Where Temple's bound loses for ¹A₁, ³E and ³A₁ in He₅H⁹⁺ (regular octahedron, R = 1.25 bohr)

Two electrons move in the continuum around fixed nuclei: He(1) and He(2) are the poles of a regular octahedron with every edge R, and He(3), He(4), He(5) and H go round its equator, where R = 1.25. In atomic units Ĥ = h₁ + h₂ + 1/r₁₂, with h = −∇²/2 − 2/r_He(1) − 2/r_He(2) − 2/r_He(3) − 2/r_He(4) − 2/r_He(5) − 1/r_H. Energies omit the nuclear repulsion, 4·2/1.25 + 8·4/1.25 + 2/1.7678 + 2·4/1.7678 ≈ 37.657. The point group is C4v, with He(1) at (0, −0.88, −0.08), He(4) at (0, 0, 0.80) and H at (0, 0, −0.96) and the others placed by symmetry. In each of the sectors ¹A₁ (totally symmetric), ³E (transforming like x) and ³A₁, the levels are E₀ ≤ E₁ ≤ …, with each multiplet counted once. How is a trial function's residual spread over kinetic energy, and what does weighting it gain?

Bounds are rounded outwards (lower ones and ρ down, upper ones up), and gaps and percentages come from the printed numbers. Gaps, w and w·m are rounded up, and shares of ‖r‖² down.

Certified lower bounds on the levels of h include −10.317 (1a₁), −8.343 (1e), −7.984 (2a₁), −6.118 (3a₁), −5.571 (4a₁) and −5.230 (2e). Their sums bound the levels of Ĥ, as the repulsion is positive. Bazley's projection, 1/r₁₂ ≥ (Q r₁₂ Q)⁻¹ with Q spanned by the pairs of 30 orbitals, restores part of it:

sector | some low configurations without repulsion | Bazley's E₀ ≥ | Bazley's E₁ ≥
¹A₁ | (1a₁)² −20.634, 1a₁ 2a₁ −18.301, (1e)² −16.686 | −19.578 | −17.237
³E | 1a₁ 1e −18.660, 1e 2a₁ −16.327, 1a₁ 2e −15.547 | −17.903 | −15.567
³A₁ | 1a₁ 2a₁ −18.301, 1a₁ 3a₁ −16.435, 1a₁ 4a₁ −15.888 | −17.519 | −15.695

For a normalized ψ of K symmetrized correlated Gaussians, λ = ⟨Ĥ⟩ is an upper bound and r = (Ĥ − λ)ψ is the residual. If λ < ρ ≤ E₁, then (Ĥ − E₀)(Ĥ − ρ) ≥ 0, which gives Temple's E₀ ≥ λ − ‖r‖²/(ρ − λ). Even with half its kinetic energy, h is certified to stay above −12.5. So with T the electrons' kinetic energy and any s > 0, Ĥ + c ≥ (T + s)/2 for c = 25 + s/2. Dividing the product by Ĥ + c discounts the residual's short wavelengths, and gives the weighted bound E₀ ≥ λ − μ(ρ + c)/(ρ − λ) for a certified μ ≥ 2⟨r|(T + s)⁻¹|r⟩. Both norms are rounded up far enough to cover the rounding of λ.

Both norms come from m(t) = ⟨r|exp(−tT)|r⟩, in which kinetic energies above about 1/t are damped: ‖r‖² = m(0), and μ must be at least 2∫exp(−st)m(t)dt over t > 0. That integrand is convex, so trapezoids overestimate it, and any μ ≥ Σ w·m will do. The weight w is exp(−st) times the lengths of the intervals beside t, with 2/s for the unbounded one. Each sector's first table has m for several bases, and that sum for the largest, all rounded up. Its second compares some smaller bases' gaps with their error, estimated by the height δ of their λ above the best one.

¹A₁ has ρ = −17.237, s = 2 and c = 26:

t | m, K = 8 | m, K = 32 | m, K = 128 | w | w·m
0 | 4.10 | 1.18 | 0.255 | 5.00×10⁻⁶ | 1.28×10⁻⁶
5×10⁻⁶ | not computed | not computed | 0.0373 | 2.00×10⁻⁵ | 7.46×10⁻⁷
2×10⁻⁵ | not computed | not computed | 0.0143 | 9.50×10⁻⁵ | 1.36×10⁻⁶
0.0001 | not computed | 0.273 | 0.00502 | 0.000480 | 2.41×10⁻⁶
0.0005 | 1.53 | 0.103 | 0.00179 | 0.00190 | 3.41×10⁻⁶
0.002 | 0.710 | 0.0398 | 0.000627 | 0.00947 | 5.94×10⁻⁶
0.01 | 0.265 | 0.0101 | 0.000170 | 0.0471 | 8.01×10⁻⁶
0.05 | 0.0726 | 0.00194 | 2.80×10⁻⁵ | 0.172 | 4.82×10⁻⁶
0.2 | 0.00890 | 0.000196 | 2.70×10⁻⁶ | 0.637 | 1.72×10⁻⁶
1 | 0.000626 | 5.72×10⁻⁶ | 1.11×10⁻⁷ | 0.244 | 2.71×10⁻⁸

The sum is at most 2.98×10⁻⁵. With μ = 2.98×10⁻⁵ and λ = −19.527783 the gap is 2.98×10⁻⁵·8.763/2.290783 ≤ 0.000114, against Temple's 0.255/2.290783 ≤ 0.112. So E₀ ∈ [−19.527897, −19.527783].

K | λ | δ | ‖r‖² | μ | Temple gap/δ | weighted gap/δ
2 | −19.358 | 0.170 | 9.11 | 0.323 | 25 | 7.8
4 | −19.477 | 0.0508 | 6.50 | 0.123 | 57 | 9.5
8 | −19.508 | 0.0198 | 4.10 | 0.0426 | 91 | 8.3
16 | −19.5243 | 0.00348 | 2.38 | 0.00908 | 299 | 10
32 | −19.52713 | 0.000653 | 1.18 | 0.00176 | 789 | 10

³E has ρ = −15.567, s = 5 and c = 27.5:

t | m, K = 16 | m, K = 64 | m, K = 256 | w | w·m
0 | 3.69 | 0.870 | 0.165 | 5.00×10⁻⁶ | 8.25×10⁻⁷
5×10⁻⁶ | not computed | not computed | 0.0149 | 2.00×10⁻⁵ | 2.98×10⁻⁷
2×10⁻⁵ | not computed | not computed | 0.00612 | 9.50×10⁻⁵ | 5.82×10⁻⁷
0.0001 | not computed | 0.0978 | 0.00225 | 0.000480 | 1.08×10⁻⁶
0.0005 | 0.927 | 0.0342 | 0.000800 | 0.00190 | 1.52×10⁻⁶
0.002 | 0.363 | 0.0131 | 0.000329 | 0.00941 | 3.10×10⁻⁶
0.01 | 0.112 | 0.00388 | 0.000104 | 0.0457 | 4.76×10⁻⁶
0.05 | 0.0228 | 0.000686 | 1.90×10⁻⁵ | 0.148 | 2.82×10⁻⁶
0.2 | 0.00313 | 6.68×10⁻⁵ | 2.20×10⁻⁶ | 0.203 | 4.47×10⁻⁷

The sum is at most 1.55×10⁻⁵. With μ = 1.55×10⁻⁵ and λ = −17.8826029 the gap is 1.55×10⁻⁵·11.933/2.3156029 ≤ 0.0000799, against Temple's 0.165/2.3156029 ≤ 0.0713. So E₀ ∈ [−17.8826828, −17.8826029].

K | λ | δ | ‖r‖² | μ | Temple gap/δ | weighted gap/δ
4 | −17.794 | 0.0886 | 10.1 | 0.177 | 51 | 11
8 | −17.852 | 0.0306 | 5.37 | 0.0539 | 77 | 9.2
16 | −17.8754 | 0.00720 | 3.69 | 0.0162 | 222 | 12
32 | −17.8810 | 0.00160 | 2.09 | 0.00357 | 564 | 12
64 | −17.88237 | 0.000233 | 0.870 | 0.000615 | 1613 | 14

³A₁ has ρ = −15.695, s = 5 and c = 27.5:

t | m, K = 8 | m, K = 32 | m, K = 128 | w | w·m
0 | 5.60 | 1.68 | 0.333 | 2.00×10⁻⁵ | 6.66×10⁻⁶
2×10⁻⁵ | not computed | not computed | 0.0304 | 0.000100 | 3.04×10⁻⁶
0.0001 | not computed | 0.406 | 0.0108 | 0.000480 | 5.19×10⁻⁶
0.0005 | 2.55 | 0.128 | 0.00382 | 0.00190 | 7.26×10⁻⁶
0.002 | 1.24 | 0.0550 | 0.00149 | 0.00941 | 1.41×10⁻⁵
0.01 | 0.421 | 0.0184 | 0.000423 | 0.0457 | 1.94×10⁻⁵
0.05 | 0.101 | 0.00388 | 7.00×10⁻⁵ | 0.148 | 1.04×10⁻⁵
0.2 | 0.0184 | 0.000384 | 6.24×10⁻⁶ | 0.203 | 1.27×10⁻⁶

The sum is at most 6.74×10⁻⁵. With μ = 6.74×10⁻⁵ and λ = −17.494141 the gap is 6.74×10⁻⁵·11.805/1.799141 ≤ 0.000443, against Temple's 0.333/1.799141 ≤ 0.186. So E₀ ∈ [−17.494584, −17.494141].

K | λ | δ | ‖r‖² | μ | Temple gap/δ | weighted gap/δ
2 | −17.237 | 0.257 | 10.9 | 0.400 | 28 | 12
4 | −17.406 | 0.0881 | 7.79 | 0.148 | 52 | 12
8 | −17.463 | 0.0311 | 5.60 | 0.0573 | 102 | 12
16 | −17.4874 | 0.00674 | 3.77 | 0.0153 | 312 | 15
32 | −17.4930 | 0.00114 | 1.68 | 0.00262 | 820 | 15

At most 2.72 m(t) of ‖r‖² can lie at kinetic energies T < 1/t, so the rest lies higher. That share is shown for the largest basis, using a lower bound on its ‖r‖². The table also gives the factors by which the error and the two norms fall as K grows, and the enclosure's width relative to the ionization energy (the ion's ground energy, from a separate trial function, less this level's upper bound: −10.316 + 19.527 = 9.211 for ¹A₁, −10.316 + 17.882 = 7.566 for ³E, −10.316 + 17.494 = 7.178 for ³A₁).

sector | share of ‖r‖² | K | δ falls by | μ by | ‖r‖² by | width | seconds for the largest basis
¹A₁ | 1 − 2.72·0.0143/0.254 ≥ 84% at T > 50000 | 8 → 32 | 30 | 24 | 3.5 | 0.0012% | 61
³E | 1 − 2.72·0.0149/0.164 ≥ 75% at T > 200000 | 16 → 64 | 31 | 26 | 4.2 | 0.0011% | 120
³A₁ | 1 − 2.72·0.0304/0.332 ≥ 75% at T > 50000 | 8 → 32 | 27 | 22 | 3.3 | 0.0062% | 51